Choosing N-representability conditions beyond P, Q and G: 9 electrons in 7 orbitals of the phenoxy radical with its C5–H10 bond stretched to 1.85 Å

The phenoxy radical (C₆H₅O, SMILES [O]c1ccccc1, with its heavy atoms numbered from the left), with its C5–H10 bond stretched from 1.08 to 1.85 Å. Bond lengths in Å: O–C2 1.24; C4–C5, C5–C6 1.40; C6–C7 1.37. We keep 9 electrons in 7 localized ROHF/6-31G orbitals of the doublet, and freeze the other 40. Filled in the mean field: 1 = sp(O), 2 = π(O–C2), 3 = π(C5–C6–C7), 4 = σ(C5–H10). Half filled: 5 = p(O). Empty: 6 = σ*(C5–H10), 7 = π*(C4–C5–C6).

H = Σ h_pq E_pq + ½ Σ (pq|rs)(E_pq E_rs − δ_qr E_ps), where E_pq = a_p†a_q + b_p†b_q, and a and b annihilate up and down electrons. Our bounds are for this finite model, defined by these rounded integrals, with h_pq = h_qp, (pq|rs) = (qp|rs) = (rs|pq) and all others zero. Repulsion integrals under 6 were replaced by their mean field. All energies are in millihartree.
h11 = −3495, h22 = −2683, h33 = −2236, h44 = −2062, h55 = −2773, h66 = −1813, h77 = −1886, h14 = 2, h23 = −19, h25 = −403, h27 = −21, h35 = 69, h37 = 35, h46 = −239, h57 = −93
(11|11) = 881, (11|22) = 378, (11|33) = 151, (11|44) = 98, (11|55) = 559, (11|66) = 101, (11|77) = 153, (22|22) = 406, (22|33) = 225, (22|44) = 141, (22|55) = 375, (22|66) = 147, (22|77) = 216, (33|33) = 398, (33|44) = 239, (33|55) = 205, (33|66) = 253, (33|77) = 335, (44|44) = 498, (44|55) = 142, (44|66) = 502, (44|77) = 319, (55|55) = 481, (55|66) = 148, (55|77) = 207, (66|66) = 541, (66|77) = 345, (77|77) = 421
(12|12) = 25, (15|15) = 81, (23|23) = 16, (25|25) = 109, (27|27) = 20, (35|35) = 22, (37|37) = 63, (46|46) = 167, (47|47) = 16, (57|57) = 31, (67|67) = 16
(11|23) = −8, (11|25) = 208, (11|27) = 9, (11|35) = −37, (11|46) = 14, (11|57) = 86, (22|23) = 9, (22|25) = 37, (22|27) = −36, (22|35) = −24, (22|46) = 28, (22|57) = 42, (33|23) = 16, (33|25) = −45, (33|27) = 8, (33|37) = 42, (33|46) = 63, (33|57) = −25, (44|23) = −19, (44|25) = −33, (44|27) = 31, (44|35) = 35, (44|37) = −50, (44|57) = −54, (55|25) = 133, (55|35) = −27, (55|46) = 30, (55|57) = 58, (66|23) = −20, (66|25) = −35, (66|27) = 34, (66|35) = 38, (66|37) = −57, (66|46) = 9, (66|57) = −60, (77|23) = −17, (77|25) = −39, (77|27) = 27, (77|35) = 35, (77|37) = −33, (77|46) = 107, (77|57) = −52
(12|15) = 43, (12|17) = 8, (15|17) = 16, (23|25) = −9, (23|27) = −7, (23|35) = −16, (23|37) = 13, (23|46) = −8, (23|57) = 6, (25|27) = 13, (25|35) = −12, (25|46) = −12, (25|57) = 34, (27|35) = 9, (27|37) = −13, (27|46) = 15, (27|57) = −13, (34|47) = −8, (34|67) = −8, (35|37) = −15, (35|46) = 15, (35|57) = −17, (36|47) = −7, (36|67) = −8, (37|46) = −28, (37|57) = 20, (45|47) = −6, (45|67) = −6, (46|57) = −25, (47|67) = 15, (56|67) = −6

How cheaply can we bound the energy E of the lowest doublet to within 0.5? The variational 2-RDM (two-electron reduced density matrix) lower bound, or bootstrap, is a semidefinite program. Its unknowns are the one- and two-body moments (expectation values), and it minimizes ⟨H⟩ under conditions that the true state meets. The moments that it finds, the minimizer, need not be those of any state. They can be taken real, and averaged over spin rotations and the changes of orbitals' signs that leave H unchanged. For an open shell, averaging over rotations makes the program smaller but the bound weaker. We start with the sum rules ⟨N⟩ = 9, ⟨E_pq N⟩ = 9⟨E_pq⟩ and ⟨S²⟩ = ¾, and with ⟨O†O⟩ ≥ 0 for every O that removes two electrons (the P condition), adds two (Q) or moves one (G). At each step we try further conditions, going on to larger ones, up to a limit, if none gains much. We shortlist them by their results, and from that list keep the cheapest that meets the target, or else the cheapest that gains at least half as much as the best.

For orbital 1, say, α1 = a1†a1, β1 = b1†b1, α1′ = 1 − α1, n1 = E11, m1 = 2 − n1, q1 = n1 − 1, S1 is its spin, and z1, s1 and d1 project on zero, single and double occupation. A configuration lists the number of electrons in each orbital. The upper bound comes from a trial state, here the lowest doublet eigenvector, at −14401.87. Its main configurations, with their weights rounded down, are 2222100 92.2%, 2220120 5.1%, 2122101 0.53%, 2212101 0.47%, 2202102 0.47%, 2211111 0.21%. Numbers are computed in floating point unless they are called proved. Proved bounds are rounded outwards. Unproved energies and gains can be off by 1 in their last digit, as we round them so that they add up. Working uses the printed numbers, an expectation value given without working uses the unrounded moments, and a 0 may be a small number rounded.

Step 1. P, Q and G give −14406.75, which leaves a gap of 4.88. We show a few of the moments, rounded, in units of 10⁻⁴. We mostly pick ones that differ a lot from the trial state's, or that a test below depends on.
moment | meaning | trial state | minimizer
d7 | π*(C4–C5–C6) doubly occupied | 73 | 150
m4n6 | holes in σ(C5–H10) times electrons in σ*(C5–H10) | 2160 | 2269
m4n7 | holes in σ(C5–H10) times electrons in π*(C4–C5–C6) | 73 | 202
S5·S6 | spin correlation of p(O) and σ*(C5–H10) | −1 | 220
S5·S7 | spin correlation of p(O) and π*(C4–C5–C6) | −39 | −145
E75 | an electron from p(O) to π*(C4–C5–C6) | −502 | −685
E73² | a pair from π(C5–C6–C7) to π*(C4–C5–C6) | −1402 | −1643
Against the trial state, the minimizer changes the terms of H that move no electrons by +7.6. Among the others, it saves most on moving an electron from p(O) to π*(C4–C5–C6) (−1.6), then a pair from π(C5–C6–C7) to π*(C4–C5–C6) (−1.5), then two electrons from σ(C5–H10) and p(O) to σ*(C5–H10) and π*(C4–C5–C6) (−1.3).

Erdahl's T1 condition is ⟨O†O + OO†⟩ ≥ 0 for any sum O of products of three annihilators. The three-body terms cancel. T2 is like T1, but for products of a creator followed by two annihilators. The negative eigenvalues of the whole T1 matrix, over spin orbitals, add up to −1810 in those units, with most weight on products of the orbitals 456 (24%), 357 (16%), 467 (7%) and 257 (6%). Those of T2 add up to −7463, led by 6†56 (8%), 7†57 (7%), 5†46 (6%) and 4†37 (4%).

To find the numbered tests, we scan thousands of simple inequalities at the minimizer, and pick a few that it breaks, favouring short ones with a large estimated gain.

(1) The spin of π*(C4–C5–C6) can't pair fully with p(O) and σ*(C5–H10) at once. They have spin j ≤ 1, and its product with a spin ½ is at least −(j + 1)/2. So S7·(S5 + S6) ≥ −s7.
⟨s7 + S5·S7 + S6·S7⟩ = 72 + (−145) + (−23) = −96, which is impossible. The trial state gives 118.

(2) X = β5 + α6 − α4′ takes integer values, so X(X − 1) ≥ 0.
⟨½X(X − 1)⟩ = ⟨α4′ − α4′β5 − α4′α6 + β5α6⟩ = 579 − 303 − 577 + 222 = −79, which is impossible. The trial state gives 4.1.

Braces limit O to some orbitals. Three sets in braces give the orbitals for each of O's three factors. Doublet or quartet limits O to that spin. We can ask that a few orbitals have a positive reduced density matrix, with only the electron numbers and spins that the other orbitals can complete. Its higher moments are new unknowns, shared with any other condition on those orbitals.
A condition's cost is its number of Lagrange multipliers: one for an equation or inequality, and r(r + 1)/2 for each spin block with r rows, which makes 3724 for P, Q and G. Its least eigenvalue is that of its matrix at the current minimizer, in the moments' units, with a row for each distinct product of operators. Its gain is the rise in the bound when we add it and solve again. A density matrix has a row for each allowed state. Higher moments are chosen to make the least eigenvalue as large as possible, even where kept conditions share them.
To search for good orbitals for a type of condition, we estimate the gains of many choices, solve with up to three of the most promising, and list the best. Other candidates may just take the orbitals of a numbered test. In all we solve with 14 conditions, and list 7.
condition | cost | least eigenvalue | gain
(2) alone | 1 | – | 0.72
density matrix of {5,6,7} | 104 | −26 | 0.74
T1 on {2,3,5,7} | 220 | −71 | 1.47
T1 on {4,7}{3,4,5,6}{3,5,6,7} | 573 | −218 | 2.10
quartet T1 | 630 | −71 | 1.24
T2 on {3,5,7}†{6,7}{4,5,6} | 681 | −211 | 1.56
doublet T1 on {3,6,7}{3,4,5,7}{4,5,6,7} | 741 | −218 | 2.32
We keep T1 on {2,3,5,7}, and the gap falls to 3.41.

Step 2.
moment | meaning | trial state | minimizer
z4 | σ(C5–H10) empty | 531 | 565
m4n6 | holes in σ(C5–H10) times electrons in σ*(C5–H10) | 2160 | 2264
m4n7 | holes in σ(C5–H10) times electrons in π*(C4–C5–C6) | 73 | 224
S5·S6 | spin correlation of p(O) and σ*(C5–H10) | −1 | 68
E64E75 | electrons from σ(C5–H10) to σ*(C5–H10) and from p(O) to π*(C4–C5–C6) | 427 | 681

The negative eigenvalues of T1 add up to −1009, led by 467 (19%), 456 (18%), 466 (8%) and 556 (7%). Those of T2 add up to −4721, led by 4†46 (6%), 3†46 (5%), 7†46 (5%) and 6†56 (4%).

(3) X = α6 + α7 − α4′ takes integer values, so X(X − 1) ≥ 0.
⟨½X(X − 1)⟩ = ⟨α4′ − α4′α6 − α4′α7 + α6α7⟩ = 576 − 574 − 50 + 27 = −21, which is impossible. The trial state gives 0.4.

(4) W = 2 S4·S6 + S3·S4 vanishes unless σ(C5–H10) has an unpaired electron. If only orbital 6 has one too, W ≥ −3/2, and if only 3 has, W ≥ −¾. If both have, W is ¾ in the quartet and −¾ ± ½√3 in the doublets. So, rounding down, W ≥ −(13/8) s4.
⟨(13/8) s4 + 2 S4·S6 + S3·S4⟩ = (13/8)(22) + 2(−24) + (−13) = −25.25, which is impossible. The trial state gives 12.2.

We solve with 12 conditions, and list 9.
condition | cost | least eigenvalue | gain
(3) for every choice of orbitals | 35 | – | 0.24
density matrix of {3,4,6} | 104 | −3.0 | 0.63
density matrix of {4,6,7} | 104 | −2.5 | 0.75
T1 on {6,7}{3,4,7}{4,6,7} | 146 | −28 | 0.84
T2 on {3,4,7}†{4}{3,6,7} | 216 | −30 | 0.52
T1 on {4,5,6,7} | 220 | −89 | 0.93
doublet T1 on {4,6}{4,6,7}{2,3,5,6,7} | 528 | −101 | 1.41
quartet T1 | 630 | −23 | 0.33
doublet T1 on {3,6,7}{3,4,5,7}{4,5,6,7} | 741 | −93 | 1.44
We keep the density matrix of {4,6,7}, and the gap falls to 2.66.

Step 3. The unit is now 10⁻⁵.
moment | meaning | trial state | minimizer
m3n7 | holes in π(C5–C6–C7) times electrons in π*(C4–C5–C6) | 3230 | 3873
S4·S5 | spin correlation of σ(C5–H10) and p(O) | 11 | −450
S4·S7 | spin correlation of σ(C5–H10) and π*(C4–C5–C6) | 71 | 105
S5·S6 | spin correlation of p(O) and σ*(C5–H10) | −11 | 1095
E64E75 | electrons from σ(C5–H10) to σ*(C5–H10) and from p(O) to π*(C4–C5–C6) | 4273 | 6898

The negative eigenvalues of T1 add up to −8094, led by 456 (31%), 556 (10%), 346 (8%) and 467 (8%). Those of T2 add up to −37047, led by 6†56 (9%), 5†46 (7%), 4†46 (6%) and 6†46 (6%).

(5) Let T = S4 + S6, the spin of σ(C5–H10) and σ*(C5–H10), and R = S − T. They must couple to spin ½, so T·S = ½(S² + T² − R²) is 0 if T² = 0, and otherwise has these ranges: T² = ¾, −¼ to ¾; T² = 2, −½ to 1. So T² − T·S ≥ 0.
⟨T·R⟩ = ⟨S1·S4 + S2·S4 + S3·S4 + S4·S5 + S4·S7 + S1·S6 + S2·S6 + S3·S6 + S5·S6 + S6·S7⟩ = 0 + (−50) + (−208) + (−450) + 105 + 0 + 4 + 46 + 1095 + (−193) = 349
With T·S = T² + T·R, ⟨T² − T·S⟩ = ⟨−T·R⟩ = −349, which is impossible. The trial state gives 187. Mixing in 349/536 ≈ 65% of the trial state would repair it, so alone it can close at most that much of the gap.

(6) X = α5 + α7 − α2′ − α3′ takes integer values, so X(X − 1) ≥ 0.
⟨½X(X − 1)⟩ = ⟨α2′ + α3′ + α2′α3′ − α2′α5 − α2′α7 − α3′α5 − α3′α7 + α5α7⟩ = 520 + 1181 + 35 − 435 − 364 − 788 − 952 + 686 = −117, which is impossible. The trial state gives 38. So alone it can close at most 117/155 ≈ 75% of the gap.

We solve with 17 conditions, and list 9.
condition | cost | least eigenvalue | gain
(6) alone | 1 | – | 0.15
(5) alone | 1 | – | 0.09
(5) for every choice of orbitals | 21 | – | 0.10
T1 on {3,7}{4,6}{4,6} | 39 | −273 | 0.23
T2 on {3,4,7}†{4}{3,6,7} | 216 | −173 | 0.24
T1 on {4,5,6,7} | 220 | −1234 | 0.42
doublet T1 on {4,5,7}{3,4,5,7}{3,4,6,7} | 630 | −1268 | 0.66
quartet T1 | 630 | −125 | 0.08
doublet T1 on {3,6,7}{3,4,5,7}{4,5,6,7} | 741 | −1275 | 0.76
We keep T1 on {4,5,6,7}, and the gap falls to 2.24.

Step 4. The unit is now 10⁻⁴.
moment | meaning | trial state | minimizer
m3m4 | holes in π(C5–C6–C7) times holes in σ(C5–H10) | 47 | 139
m3n6 | holes in π(C5–C6–C7) times electrons in σ*(C5–H10) | 47 | 131
m4n7 | holes in σ(C5–H10) times electrons in π*(C4–C5–C6) | 73 | 152
E43E76 | electrons from π(C5–C6–C7) to σ(C5–H10) and from σ*(C5–H10) to π*(C4–C5–C6) | 279 | 414
E64E75 | electrons from σ(C5–H10) to σ*(C5–H10) and from p(O) to π*(C4–C5–C6) | 427 | 644
Against the trial state, the minimizer changes the terms of H that move no electrons by +3.54. Among the others, it saves most on moving two electrons from σ(C5–H10) and p(O) to σ*(C5–H10) and π*(C4–C5–C6) (−1.08), then a pair from π(C5–C6–C7) to π*(C4–C5–C6) (−0.85), then two electrons from π(C5–C6–C7) and σ(C5–H10) to σ*(C5–H10) and π*(C4–C5–C6) (−0.79).

The negative eigenvalues of T1 add up to −453, led by 367 (13%), 346 (11%), 456 (11%) and 467 (10%). Those of T2 add up to −2282, led by 4†46 (6%), 6†46 (5%), 3†46 (4%) and 4†47 (3%).

(7) This tests the amplitude for moving a pair from σ(C5–H10) to σ*(C5–H10) with the T1 operators u = a4a6b7, v = a3a6b6, w = a4a5b6 and x = a3a4b4, writing (u,v) for ⟨u†v + vu†⟩.
(u,u) = ⟨α4α6β7 + α4′α6′β7′⟩ = ⟨α4′ − α4′α6 − α4′β7 + α6β7⟩ = 573 − 566 − 42 + 42 = 7
(v,v) = ⟨α3α6β6 + α3′α6′β6′⟩ = ⟨α3′ − α3′α6 − α3′β6 + α6β6⟩ = 119 − 26 − 40 + 544 = 597
(w,w) = ⟨α4α5β6 + α4′α5′β6′⟩ = ⟨α4′ − α4′α5 − α4′β6 + α5β6⟩ = 573 − 302 − 547 + 296 = 20
(x,x) = ⟨α3α4β4 + α3′α4′β4′⟩ = ⟨1 − α3′ − α4′ − β4′ + α3′α4′ + α3′β4′ + α4′β4′⟩ = 10000 − 119 − 573 − 573 + 31 + 39 + 547 = 9352
(u,v) = ⟨a4†b7†b6a3⟩ = 95
(u,w) = ⟨a6†b7†b6a5⟩ = 3
(u,x) = ⟨−a6†b7†b4a3⟩ = −296
(v,w) = ⟨a3†a6†a5a4⟩ = −42
(v,x) = ⟨a6†b6†b4a4⟩ = −2249
(w,x) = ⟨−a5†b6†b4a3⟩ = 86
For O = 14u − 6v − 6w − x, (O,O) = 196(7) + 36(597) + 36(20) + 9352 − 168(95) − 168(3) − 28(−296) + 72(−42) + 12(−2249) + 12(86) = −4220, which is impossible. The trial state gives 1141.

(8) This tests the amplitude for moving two electrons from π(C5–C6–C7) and σ*(C5–H10) to σ(C5–H10) and π*(C4–C5–C6) with the T2 operators u = a3†a4a6, v = b6†a6b7 and w = b7†a6b6.
(u,u) = ⟨α3′α4α6 + α3α4′α6′⟩ = ⟨α4′ − α3′α4′ + α3′α6 − α4′α6⟩ = 573 − 31 + 26 − 566 = 2
(v,v) = ⟨α6β6′β7 + α6′β6β7′⟩ = ⟨β6 − α6β6 + α6β7 − β6β7⟩ = 573 − 544 + 42 − 27 = 44
(w,w) = ⟨α6β6β7′ + α6′β6′β7⟩ = ⟨β7 + α6β6 − α6β7 − β6β7⟩ = 168 + 544 − 42 − 27 = 643
(u,v) = ⟨−a3†b7†b6a4⟩ = −15
(u,w) = ⟨−a4†b7†b6a3⟩ = −95
(v,w) = 0
For O = 8u + 2v + w, (O,O) = 64(2) + 4(44) + 643 + 32(−15) + 16(−95) + 4(0) = −1053, which is impossible. The trial state gives 324.

We solve with 35 conditions, and list 12. From a long list like this one we also drop some at random, but never the best of all.
condition | cost | least eigenvalue | gain
(7) with any coefficients | 10 | −16 | 0.17
T2 on {3,6,7}†{6}{4,6,7} | 141 | −26 | 0.18
T1 on {3,4,6,7} | 220 | −21 | 0.23
T1 on {3,4}{4,5,6}{4,6,7} | 345 | −27 | 0.26
T2 on {2,3,4,7}†{4,6}{2,4,6} | 606 | −32 | 0.25
quartet T1 | 630 | −11 | 0.05
doublet T1 on {3,6,7}{3,4,5,7}{4,5,6,7} | 741 | −28 | 0.37
density matrix of {2,3,5,7} | 847 | −0.44 | 0.66
T1 on {3,4,5,6,7} | 875 | −29 | 0.44
T2 on {2,3,4,5,7}†{4,6,7}{4,6,7} | 1155 | −36 | 0.33
T1 on {2,3,4,5,6,7} | 2695 | −37 | 0.83
T2 on {2,3,4,5,6,7}†{4,6,7}{3,4,6,7} | 4761 | −50 | 0.47
We keep the density matrix of {2,3,5,7}, and the gap falls to 1.58.

Step 5.
moment | meaning | trial state | minimizer
d6 | σ*(C5–H10) doubly occupied | 529 | 546
m3m4 | holes in π(C5–C6–C7) times holes in σ(C5–H10) | 47 | 127
m3n6 | holes in π(C5–C6–C7) times electrons in σ*(C5–H10) | 47 | 128
E43E76 | electrons from π(C5–C6–C7) to σ(C5–H10) and from σ*(C5–H10) to π*(C4–C5–C6) | 279 | 399
E64E75 | electrons from σ(C5–H10) to σ*(C5–H10) and from p(O) to π*(C4–C5–C6) | 427 | 630

The negative eigenvalues of T1 add up to −399, led by 346 (13%), 456 (11%), 367 (11%) and 467 (10%). Those of T2 add up to −1763, led by 6†46 (8%), 4†46 (8%), 7†46 (5%) and 6†67 (4%).

(9) This tests the amplitude for moving two electrons from π(C5–C6–C7) and σ*(C5–H10) to σ(C5–H10) and π*(C4–C5–C6) with the T2 operators u = b6†a4a6, v = b7†a3a6 and w = b7†a6a7.
(u,u) = ⟨α4α6β6′ + α4′α6′β6⟩ = ⟨α6 − α4′α6 + α4′β6 − α6β6⟩ = 569 − 565 + 548 − 546 = 6
(v,v) = ⟨α3α6β7′ + α3′α6′β7⟩ = ⟨α6 − α3′α6 + α3′β7 − α6β7⟩ = 569 − 26 + 93 − 42 = 594
(w,w) = ⟨α6α7β7′ + α6′α7′β7⟩ = ⟨β7 + α6α7 − α6β7 − α7β7⟩ = 172 + 28 − 42 − 86 = 72
(u,v) = ⟨−a4†b7†b6a3⟩ = −91
(u,w) = ⟨a7†b6†b7a4⟩ = −15
(v,w) = ⟨−a7†a3α6 + a7†a3β7⟩ = −7 + 21 = 14
For O = 7u + v + w, (O,O) = 49(6) + 594 + 72 + 14(−91) + 14(−15) + 2(14) = −496, which is impossible. The trial state gives 212.

We solve with 6 conditions, and list 4.
condition | cost | least eigenvalue | gain
T2 on {6,7}†{6}{3,4,7} | 99 | −9.0 | 0.09
quartet T1 | 630 | −10 | 0.01
T1 on {3,4,6}{2,3,5,6,7}{2,4,5,6,7} | 2143 | −35 | 0.54
T1 on {2,3,4,5,6,7} | 2695 | −36 | 0.56
We keep T1 on {3,4,6}{2,3,5,6,7}{2,4,5,6,7}, and the gap falls to 1.04.

Step 6.
moment | meaning | trial state | minimizer
q5 | excess electrons in p(O) | −16 | −4
m4q5 | holes in σ(C5–H10) times excess electrons in p(O) | −3 | 21
q5n6 | excess electrons in p(O) times electrons in σ*(C5–H10) | −4 | 21
E64E75 | electrons from σ(C5–H10) to σ*(C5–H10) and from p(O) to π*(C4–C5–C6) | 427 | 555
E73E64 | electrons from π(C5–C6–C7) to π*(C4–C5–C6) and from σ(C5–H10) to σ*(C5–H10) | 688 | 763

The negative eigenvalues of T1 add up to −19, led by 456 (19%), 357 (14%), 557 (12%) and 346 (11%). Those of T2 add up to −336, led by 6†46 (10%), 4†46 (10%), 7†57 (4%) and 3†37 (3%).

We solve with 8 conditions, and list 7.
condition | cost | least eigenvalue | gain
density matrices of {1,4,6,7} and {4,5,6,7} | 1694 | −0.18 | 0.20
T1 on {2,3,4,5,6,7} | 2695 | −3.4 | 0.02
T2 on {2,3,4,6,7}†{4,6}{2,4,5,6,7} | 3870 | −1.9 | 0.01
doublet T1 | 6328 | −3.8 | 0.03
all of T1 | 6958 | −3.8 | 0.03
T2 on {2,3,4,5,6,7}†{4,6}{2,3,4,5,7} | 8040 | −11 | 0.20
T2 on {2,3,4,5,6,7} | 27531 | −18 | 0.50
The last addition has cut the gain of T1 on {2,3,4,5,6,7} from 0.56 to 0.02. We keep T2 on {2,3,4,5,6,7}, and the gap falls to 0.54.

Step 7.
moment | meaning | trial state | minimizer
q5 | excess electrons in p(O) | −16 | −8
s5 | p(O) singly occupied | 9941 | 9932
S5·S7 | spin correlation of p(O) and π*(C4–C5–C6) | −39 | −49
E64 | an electron from σ(C5–H10) to σ*(C5–H10) | −35 | −36
E64E75 | electrons from σ(C5–H10) to σ*(C5–H10) and from p(O) to π*(C4–C5–C6) | 427 | 478
Against the trial state, the minimizer changes the terms of H that move no electrons by +1.20. Among the others, it saves most on moving two electrons from σ(C5–H10) and p(O) to σ*(C5–H10) and π*(C4–C5–C6) (−0.25), then an electron from σ(C5–H10) to σ*(C5–H10) (−0.25), then a pair from π(C5–C6–C7) to π*(C4–C5–C6) (−0.22).

The negative eigenvalues of T1 add up to −5, led by 167 (34%), 166 (33%), 556 (8%) and 456 (4%). Those of T2 add up to −27, led by 1†16 (14%), 4†16 (12%), 4†46 (8%) and 1†44 (8%).

We solve with 5 conditions, and list 4.
condition | cost | least eigenvalue | gain
T2 on {1}†{3,4,5,6,7}{3,4,5,6,7} | 380 | −0.93 | 0.00
quartet T1 | 630 | 1.5 | 0.00
all of T1 | 6958 | −0.99 | 0.00
all of T2 | 69874 | −2.1 | 0.06
We keep all of T2, and the gap falls to 0.48.

T2′ extends T2 by letting each of its two squares add its own single annihilators, on any of the same orbitals, to O.
These seven additions cost 100939, and meet the target. Leaving out each addition in turn would lose 0.00, 0.00, 0.00, 0.14, 0.02, 0.00 and 0.06. So T2 on {2,3,4,5,6,7}, the costliest that the target can spare, could now be dropped, which would save 27531 and leave a gap of 0.48. For comparison, P, Q and G would leave 1.41 with all of T1 at a cost of 6958, or 0.20 with all of T2′ at a cost of 74781.

For the member of the multiplet with Sz = S, which S₊ annihilates, instead of the average over rotations, P, Q and G alone would cost 10675 and leave an energy gap of 2.07.

For the conditions that we kept, the Lagrange multipliers write H as a constant plus terms with nonnegative expectation values (a sum-of-squares certificate, too long to print). Rounding them and the trial state, checking in exact arithmetic and rounding the result outwards proves −14402.36 ≤ E ≤ −14401.87.
Evaluating the certificate in the trial state shows where the remaining gap is, rounded so as to add up: 0.02 in P, 0.01 in Q, 0.03 in G, 0.05 in the density matrix of {2,3,5,7}, 0.04 in T1 on {3,4,6}{2,3,5,6,7}{2,4,5,6,7} and 0.33 in all of T2. The other conditions have under 0.01 each.